Ground-state bootstrap of two planar rotors with gear-like coupling

The angles φⱼ have period 2π, and nⱼ = −i ∂/∂φⱼ has no cut-off. H = n₁² + n₂² + V, with
  V = −4 cos φ₁ − 4 cos φ₂ − 2 cos(φ₁ + φ₂).
Bound the ground energy E₀ on both sides.

Bounds, including derived ones, are rounded outwards (lower ones down, upper ones up). Gaps and growth factors come from the printed numbers.

The ground state is invariant under (φ₁, φ₂) → (−φ₁, −φ₂) and (φ₁, φ₂) → (φ₂, φ₁). For an angle θ, write i[H, θ] = 2κm with [θ, m] = i, and V′ = i[m, V]. The stationarity of m sin tθ is the recursion 2κt⟨m cos tθ m⟩ = ⟨V′ sin tθ⟩ − ½κt³⟨cos tθ⟩. For instance, at t = 1:
  θ = φ₁ + φ₂: κ = 2, m = 0.5n₁ + 0.5n₂, V′ = 2 sin φ₁ + 2 sin φ₂ + 2 sin(φ₁ + φ₂)
    ⟨m cos θ m⟩ = 0.25 + 0.25⟨cos φ₁⟩ + 0.25⟨cos φ₂⟩ − 0.25⟨cos(φ₁ + φ₂)⟩ − 0.25⟨cos(2φ₁ + φ₂)⟩ − 0.25⟨cos(φ₁ + 2φ₂)⟩ − 0.25⟨cos(2φ₁ + 2φ₂)⟩
  θ = φ₁: κ = 1, m = n₁, V′ = 4 sin φ₁ + 2 sin(φ₁ + φ₂)
    ⟨m cos θ m⟩ = 1 − 0.25⟨cos φ₁⟩ + 0.5⟨cos φ₂⟩ − ⟨cos 2φ₁⟩ − 0.5⟨cos(2φ₁ + φ₂)⟩

For a real periodic F, H is the local energy ε = (H exp F)/exp F plus a positive form in the operators ∂ⱼ − ∂ⱼF. Take
  F = 1.3 cos φ₁ + 1.3 cos φ₂ + 0.3 cos(φ₁ + φ₂)
  ∂₁F = −1.3 sin φ₁ − 0.3 sin(φ₁ + φ₂)
  ∂₂F = −1.3 sin φ₂ − 0.3 sin(φ₁ + φ₂)
  ε = −1.78 − 3.09 cos φ₁ − 3.09 cos φ₂ + 0.845 cos 2φ₁ − 1.4 cos(φ₁ + φ₂) + 0.845 cos 2φ₂ + 0.39 cos(2φ₁ + φ₂) + 0.39 cos(φ₁ + 2φ₂) + 0.09 cos(2φ₁ + 2φ₂)
A sum of squares proves ε ≥ −7.04, so E₀ ≥ −7.04. With more harmonics,
  F = 1.66 cos φ₁ + 1.66 cos φ₂ − 0.07 cos 2φ₁ + 0.42 cos(φ₁ + φ₂) − 0.07 cos 2φ₂ − 0.04 cos(2φ₁ + φ₂) − 0.04 cos(φ₁ + 2φ₂)
  ε = −2.9596 − 2.7656 cos φ₁ − 2.7656 cos φ₂ + 1.1642 cos 2φ₁ − 0.8944 cos(φ₁ + φ₂) + 0.1112 cos(φ₁ − φ₂) + 1.1642 cos 2φ₂ − 0.2324 cos 3φ₁ + 0.4972 cos(2φ₁ + φ₂) − 0.0056 cos(2φ₁ − φ₂) + 0.4972 cos(φ₁ + 2φ₂) − 0.0056 cos(φ₁ − 2φ₂) − 0.2324 cos 3φ₂ + 0.0098 cos 4φ₁ − 0.1916 cos(3φ₁ + φ₂) + 0.0436 cos(2φ₁ + 2φ₂) − 0.1916 cos(φ₁ + 3φ₂) + 0.0098 cos 4φ₂ + 0.0112 cos(4φ₁ + φ₂) − 0.0448 cos(3φ₁ + 2φ₂) − 0.0448 cos(2φ₁ + 3φ₂) + 0.0112 cos(φ₁ + 4φ₂) + 0.004 cos(4φ₁ + 2φ₂) + 0.0064 cos(3φ₁ + 3φ₂) + 0.004 cos(2φ₁ + 4φ₂)
Now ε ≥ −6.801, so E₀ ≥ −6.801.

At level L, an operator O combines products of up to L of V's exponentials, and of up to L − 1 with one nⱼ. Every state has ⟨O†O⟩ ≥ 0, and the ground state is stationary and has ⟨O†[H, O]⟩ ≥ 0 too. The least and greatest ⟨H⟩ that they allow bound E₀, by exactly checked semidefinite duals. The gap is from the lower bound to the best trial energy, relative to the zero-point energy, E₀ − min V ≈ 3.25.

L | operators | lower, from ⟨O†O⟩ alone | lower | upper | gap | seconds
1 | 9 | −6.99 | −6.96 | none | 0.066 | 0.1
2 | 33 | −6.757 | −6.7485 | −6.19 | 6.5×10⁻⁴ | 0.3
3 | 75 | −6.7477 | −6.746464 | −6.729 | 2.4×10⁻⁵ | 1
4 | 135 | −6.74669 | −6.7463891 | −6.7414 | 1.2×10⁻⁶ | 8

Trial states give E₀ ≤ −6.708 (a product state) and E₀ ≤ −6.7463852 (all |nⱼ| ≤ 15). With constraints left out at level 2:

restriction | lower | distance from the best trial energy grows by
no exponential multiplies an nⱼ | −6.784 | ×18
only multiples of one term's angle | −6.7488 | ×1.1
⟨O†[H, O]⟩ ≥ 0 only at level 1, stationarity kept | −6.7564 | ×4.7
no product of two exponentials | −6.760 | ×6.4
no new operator uses φ₁ or φ₂ | −6.819 | ×34

The constraints bound other means too. The last two columns are uncertified.

mean of | certified at level 2, with ⟨H⟩ ≤ the trial energy | an optimum of ⟨O†O⟩ ≥ 0 at level 1 | product state
cos(φ₁ + φ₂) | [0.7559, 0.7572] | 0.76 | 0.73
cos φ₁ | [0.84668, 0.84750] | 0.85 | 0.85
n₁² | [0.7695, 0.7737] | 0.66 | 0.78
n₁n₂ | [0.1209, 0.1227] | 0.10 | 0 within 10⁻⁴

O = −sin φ₁ + sin φ₂ has zero mean, ⟨O[H, O]⟩ ≤ 1.518 and ⟨O²⟩ ≥ 0.557, so E₁ − E₀ ≤ 2.726 (diagonalization gives 2.595). The harmonic approximation min V + ½Σω, with min V ≈ −10 and ω ≈ 2.83, 4, gives −6.585, which is provably too high.